Proving Temple's hypothesis for ¹A′, ³A′ and ³A″ in LiHeH⁴⁺ (isosceles triangle with apex angle 120°, R = 0.8 bohr)

Two electrons move in the continuum around fixed nuclei: Li and He are each a distance R from H, at an angle of 120°, where R = 0.8. In atomic units Ĥ = h₁ + h₂ + 1/r₁₂, with h = −∇²/2 − 3/r_Li − 1/r_H − 2/r_He. Energies omit the nuclear repulsion, 2/0.8 + 3/0.8 + 6/1.3856 ≈ 10.580. The point group is Cs, with Li at (0.58, 0, 0), H at (−0.15, −0.32, 0) and He at (−0.80, 0.16, 0). In each of the sectors ¹A′ (totally symmetric), ³A′ and ³A″ (transforming like z), the levels are E₀ ≤ E₁ ≤ …, with each multiplet counted once. How much repulsion must a bound on E₁ keep for Temple's inequality to bound E₀?

Bounds are rounded outwards (lower ones and ρ down, upper ones up). Gaps and widths come from the printed numbers, and the gaps are rounded up.

For a normalized ψ of K symmetrized correlated Gaussians, λ = ⟨Ĥ⟩ is an upper bound and r = (Ĥ − λ)ψ is the residual. If λ < ρ ≤ E₁, then (Ĥ − E₀)(Ĥ − ρ) ≥ 0, which gives Temple's E₀ ≥ λ − ‖r‖²/(ρ − λ). Even with half its kinetic energy, h is certified to stay above −12.4. So with T the electrons' kinetic energy and any s > 0, Ĥ + c ≥ (T + s)/2 for c = 24.8 + s/2. Dividing the product by Ĥ + c discounts the residual's short wavelengths, and gives the weighted bound E₀ ≥ λ − μ(ρ + c)/(ρ − λ) for a certified μ ≥ 2⟨r|(T + s)⁻¹|r⟩. Both norms are rounded up far enough to cover the rounding of λ.

The states of h below −0.92 are counted by the eigenvalues above 1 of its Birman–Schwinger kernel. Expanding that in 1950 Sturmians, with a bound on the rest, shows that eigenvalue number 30 is at most 0.962, so there are only 29: 19×a′ + 10×a″. Gaussian orbitals |i⟩ approximate those, and 5×a′ + 2×a″ more, marked °, allow for correlation. Bounds on their residuals prove h ≥ Σ eᵢ|i⟩⟨i| − 0.92(1 − P), where P projects on all 36. These are the main ones used below, with their radius about the centre of charge, their mean inverse distance from each kind of centre (which shows where they sit) and their e:

orbital | √⟨r²⟩ | ⟨1/r_Li⟩ | ⟨1/r_H⟩ | ⟨1/r_He⟩ | e
1a′ | 0.731 | 2.80 | 1.46 | 0.88 | −7.366
2a′ | 0.962 | 1.18 | 1.36 | 2.03 | −5.219
3a′ | 1.22 | 0.97 | 1.22 | 0.89 | −3.397
1a″ | 1.29 | 0.94 | 0.94 | 0.78 | −3.219
4a′ | 1.7 | 0.88 | 0.85 | 0.68 | −2.700
5a′ | 1.6 | 0.95 | 0.79 | 0.92 | −2.490
7a′ | 2.1 | 0.63 | 0.61 | 0.67 | −2.039
2a″ | 1.9 | 0.66 | 0.64 | 0.68 | −2.033
3a″ | 2.1 | 0.55 | 0.57 | 0.52 | −1.782
9a′ | 2.7 | 0.49 | 0.56 | 0.46 | −1.651
4a″ | 2.8 | 0.49 | 0.49 | 0.44 | −1.603
6a″ | 3.7 | 0.37 | 0.36 | 0.37 | −1.130
11a″° | 2.1 | 1.01 | 0.93 | 0.98 | −0.278
23a′° | 2.1 | 1.63 | 1.02 | 1.08 | −0.153
24a′° | 2.3 | 1.11 | 1.46 | 0.84 | −0.055

Without repulsion a configuration has its bare energy, the sum of its e. A state with an electron outside P is only known to lie above −7.366 − 0.92 = −8.286, a ceiling on every bound from these orbitals. Bazley's projection restores part of the repulsion: by Cauchy–Schwarz, 1/r₁₂ is at least the operator that is (Q r₁₂ Q)⁻¹ on a set Q of configurations and 0 elsewhere, so that replacement lowers every level. A bound is set either by an eigenvalue of the matrix inside Q or by something left outside. Q starts from the lowest two configurations. Each later step adds the lowest one outside if that holds the bound down, and otherwise the one that gains most at that step. The first few give a certificate: with their bare energies D on a diagonal and a rounded matrix M ≥ Q r₁₂ Q, completing squares in D + M⁻¹ − x leaves as many negative ones as there are eigenvalues below x. That is done with the exact M⁻¹ and shown rounded, without terms under 0.0005, and rounding M and x can leave it a little below the table's row for the same configurations. The conclusions use each table's last row, and not these short certificates. Each table also shows how far below λ the two bounds on E₀ fall with that ρ, rounded up.

¹A′ has 24·25/2 (a′⊗a′) + 12·13/2 (a″⊗a″) = 378 configurations. With K = 256 (30 s), λ = −13.1336797, ‖r‖² = 0.353, s = 5, c = 27.3 and μ = 9.06×10⁻⁶.

added to Q | its bare energy | ρ set by | ρ | ρ − λ | Temple gap | weighted gap
nothing |  | 1a′ 2a′ | −12.585 | 0.5486797 | 0.644 | 0.0002430
(1a′)² | −7.366 − 7.366 = −14.732 | 1a′ 2a′ | −12.585 | 0.5486797 | 0.644 | 0.0002430
1a′ 2a′ | −7.366 − 5.219 = −12.585 | Q's matrix | −11.627 | 1.5066797 | 0.235 | 0.0000943
1a′ 5a′ | −7.366 − 2.490 = −9.856 | Q's matrix | −11.606 | 1.5276797 | 0.232 | 0.0000931
1a′ 23a′° | −7.366 − 0.153 = −7.519 | Q's matrix | −11.596 | 1.5376797 | 0.230 | 0.0000926
1a′ 7a′ | −7.366 − 2.039 = −9.405 | Q's matrix | −11.585 | 1.5486797 | 0.228 | 0.0000920
(2a′)² | −5.219 − 5.219 = −10.438 | Q's matrix | −11.577 | 1.5566797 | 0.227 | 0.0000916
all 378 |  | Q's matrix | −11.470 | 1.6636797 | 0.213 | 0.0000863

Dropping the repulsion already gives ρ > λ. For the first three, with x = −11.607:

rows of M | rows of M⁻¹, to four decimals | diagonal of D + M⁻¹ − x
0.776  −0.193  −0.089 | 1.3631  0.2508  0.1049 | −1.7619
−0.193  1.127  −0.187 | 0.2508  0.9510  0.1249 | −0.0270
−0.089  −0.187  1.603 | 0.1049  0.1249  0.6442 | 2.3952

The quadratic form is about 2.395(v₃ + 0.044v₁ + 0.052v₂)² − 1.767(v₁ − 0.139v₂)² + 0.0006v₂². Outside Q nothing is below 1a′ 3a′ at −10.763, so E₁ ≥ −11.607, against the table's −11.606.

³A′ has 24·23/2 (a′⊗a′) + 12·11/2 (a″⊗a″) = 342 configurations. With K = 256 (26 s), λ = −11.775231, ‖r‖² = 0.369, s = 5, c = 27.3 and μ = 1.26×10⁻⁵.

added to Q | its bare energy | ρ set by | ρ | ρ − λ | Temple gap | weighted gap
nothing |  | 1a′ 3a′ | −10.763 | 1.012231 | 0.365 | 0.000206
1a′ 2a′ | −7.366 − 5.219 = −12.585 | 1a′ 3a′ | −10.763 | 1.012231 | 0.365 | 0.000206
1a′ 3a′ | −7.366 − 3.397 = −10.763 | 1a′ 4a′ | −10.066 | 1.709231 | 0.216 | 0.000128
1a′ 4a′ | −7.366 − 2.700 = −10.066 | Q's matrix | −10.037 | 1.738231 | 0.213 | 0.000126
1a′ 9a′ | −7.366 − 1.651 = −9.017 | Q's matrix | −10.023 | 1.752231 | 0.211 | 0.000125
3a′ 4a′ | −3.397 − 2.700 = −6.097 | Q's matrix | −10.017 | 1.758231 | 0.210 | 0.000124
1a′ 24a′° | −7.366 − 0.055 = −7.421 | Q's matrix | −10.011 | 1.764231 | 0.210 | 0.000124
all 342 |  | Q's matrix | −9.967 | 1.808231 | 0.205 | 0.000121

Dropping the repulsion already gives ρ > λ. For the first three, with x = −10.038:

rows of M | rows of M⁻¹, to four decimals | diagonal of D + M⁻¹ − x
1.377  −0.060  −0.133 | 0.7333  0.0317  0.0591 | −1.8137
−0.060  1.382  0.003 | 0.0317  0.7250  0.0012 | 0.0000
−0.133  0.003  1.649 | 0.0591  0.0012  0.6112 | 0.5832

The quadratic form is about −1.814(v₁ − 0.017v₂ − 0.033v₃)² + 0.585(v₃ + 0.004v₂)² + 0.0005v₂². Outside Q nothing is below 1a′ 5a′ at −9.856, so E₁ ≥ −10.038, against the table's −10.037.

³A″ has 24·12 (a′⊗a″) = 288 configurations. With K = 256 (36 s), λ = −9.791351, ‖r‖² = 0.417, s = 5, c = 27.3 and μ = 2.73×10⁻⁵.

added to Q | its bare energy | ρ set by | ρ | ρ − λ | Temple gap | weighted gap
nothing |  | 1a′ 2a″ | −9.399 | 0.392351 | 1.07 | 0.001246
1a′ 1a″ | −7.366 − 3.219 = −10.585 | 1a′ 2a″ | −9.399 | 0.392351 | 1.07 | 0.001246
1a′ 2a″ | −7.366 − 2.033 = −9.399 | 1a′ 3a″ | −9.148 | 0.643351 | 0.649 | 0.000771
1a′ 3a″ | −7.366 − 1.782 = −9.148 | 1a′ 4a″ | −8.969 | 0.822351 | 0.508 | 0.000609
1a′ 4a″ | −7.366 − 1.603 = −8.969 | Q's matrix | −8.867 | 0.924351 | 0.452 | 0.000545
1a′ 6a″ | −7.366 − 1.130 = −8.496 | Q's matrix | −8.856 | 0.935351 | 0.446 | 0.000539
1a′ 11a″° | −7.366 − 0.278 = −7.644 | Q's matrix | −8.842 | 0.949351 | 0.440 | 0.000531
all 288 |  | Q's matrix | −8.828 | 0.963351 | 0.433 | 0.000524

Dropping the repulsion already gives ρ > λ. For the first three, with x = −8.868:

rows of M | rows of M⁻¹, to four decimals | diagonal of D + M⁻¹ − x
1.416  −0.162  0.007 | 0.7131  0.0604  −0.0020 | −1.0039
−0.162  1.911  −0.012 | 0.0604  0.5284  0.0028 | −0.0026
0.007  −0.012  2.119 | −0.0020  0.0028  0.4719 | 0.1919

The quadratic form is about −1.004(v₁ − 0.060v₂ + 0.002v₃)² + 0.192(v₃ + 0.014v₂)² + 0.0010v₂². Outside Q nothing is below 1a′ 4a″ at −8.969, so E₁ ≥ −8.969.

Below, E₀ is enclosed by λ and the smallest gap. Separate Ritz calculations bound E₁ from above. The width of E₀'s enclosure is given relative to the ionization energy (the ion's ground energy, from a separate trial function, less this level's upper bound: −7.362 + 13.133 = 5.771 for ¹A′, −7.362 + 11.775 = 4.413 for ³A′, −7.362 + 9.791 = 2.429 for ³A″).

sector | leading configurations of E₀ → E₁ (uncertified) | E₀ | width | E₁ | E₁ − E₀
¹A′ | (1a′)² (94%) → 1a′ 2a′ (92%) | [−13.1337660, −13.1336797] | 0.0015% | [−11.47, −11.370] | [1.663, 1.764]
³A′ | 1a′ 2a′ (over 99%) → 1a′ 3a′ (98%) | [−11.775352, −11.775231] | 0.0027% | [−9.967, −9.941] | [1.808, 1.835]
³A″ | 1a′ 1a″ (97%) → 1a′ 2a″ (94%) | [−9.791875, −9.791351] | 0.022% | [−8.828, −8.800] | [0.963, 0.992]

The second Ritz value of ψ's Gaussians, −9.832 in ³A′ and −8.788 in ³A″, is above E₁ and would be a false ρ. The lowest triplet is ³A′, as the same methods give ³A″ ≥ −9.791875.